A Delsarte–Yudin test of the harmonic frame {0, 1, 4, 14, 16} modulo 21 as a ground state of 1/r⁶ on ℂP⁴

N = 21 pure states of a system with 5 levels act as classical particles. Unit vectors x and y have the distance r = √(1 − |⟨x,y⟩|²). The energy E sums 1/r⁶ over all 210 pairs, and E₀ is its minimum. The candidate is the states with amplitudes ω^(ja)/√5, where ω = exp(2πi/21), a runs over 0, 1, 4, 14, 16, and j = 0, …, 20.

Bounds are rounded outwards (lower ones down, upper ones up).

Among the a, the differences 1, 2, …, 10 modulo 21 occur 1, 1, 1, 1, 1, 1, 1, 1, 1, 1 times. So |Σ ω^(ja)|² = 4, 4, 4, 4, 4, 4, 4, 4, 4, 4 for j = 1, …, 10, and dividing by 25 gives the squared overlaps.

With t = |⟨x,y⟩|², a pair has f(t) = 1/(1 − t)³. The zonal polynomials of ℂP⁴ are P₁ = (5t − 1)/4, P₂ = (21t² − 12t + 1)/10, P₃ = (84t³ − 84t² + 21t − 1)/20, … Decimals are calculated from unrounded values, and then rounded.
t | partners n | f | P₁ | P₂ | P₃
4/25 | 20 | 15625/9261 | −1/20 | −239/6250 | 8651/312500
So E/N = ½ Σ n f = 156250/9261. The candidate's structure factors S_k = 1 + Σ n P_k are S₁ = 0, S₂ = 147/625, S₃ = 24276/15625, so it's a 1-design. Any configuration's S_k are sums of squares, and for h = Σ c_k P_k,
2E/N = 21c₀ − h(1) + Σ n (f − h) + Σ_(k≥1) c_k S_k.
A bound needs h ≤ f and c₁, c₂, … ≥ 0.

Equality needs h to touch f at the candidate's value of t, tangentially. That takes degree 1, which the design's strength covers. At t = 4/25, f = 15625/9261 and f′ = 390625/64827, so the tangent is h = 125000/64827 + (312500/64827) P₁. The slack f − h = (625/64827)(t − 4/25)²(1122 − 1600t + 625t²)/(1 − t)³ is nonnegative on [0, 1).

Hence E₀/N ≥ (21c₀ − h(1))/2 = (21 × 125000/64827 − 62500/9261)/2. Both slack sums vanish exactly on the candidate, so it is a ground state, and 16.8718 ≤ E₀/N ≤ 16.8719. Newton's products have no negative coefficient on P₁, P₂, …, so the proof works for every f with nonnegative derivatives: the candidate is universally optimal in Cohn and Kumar's sense.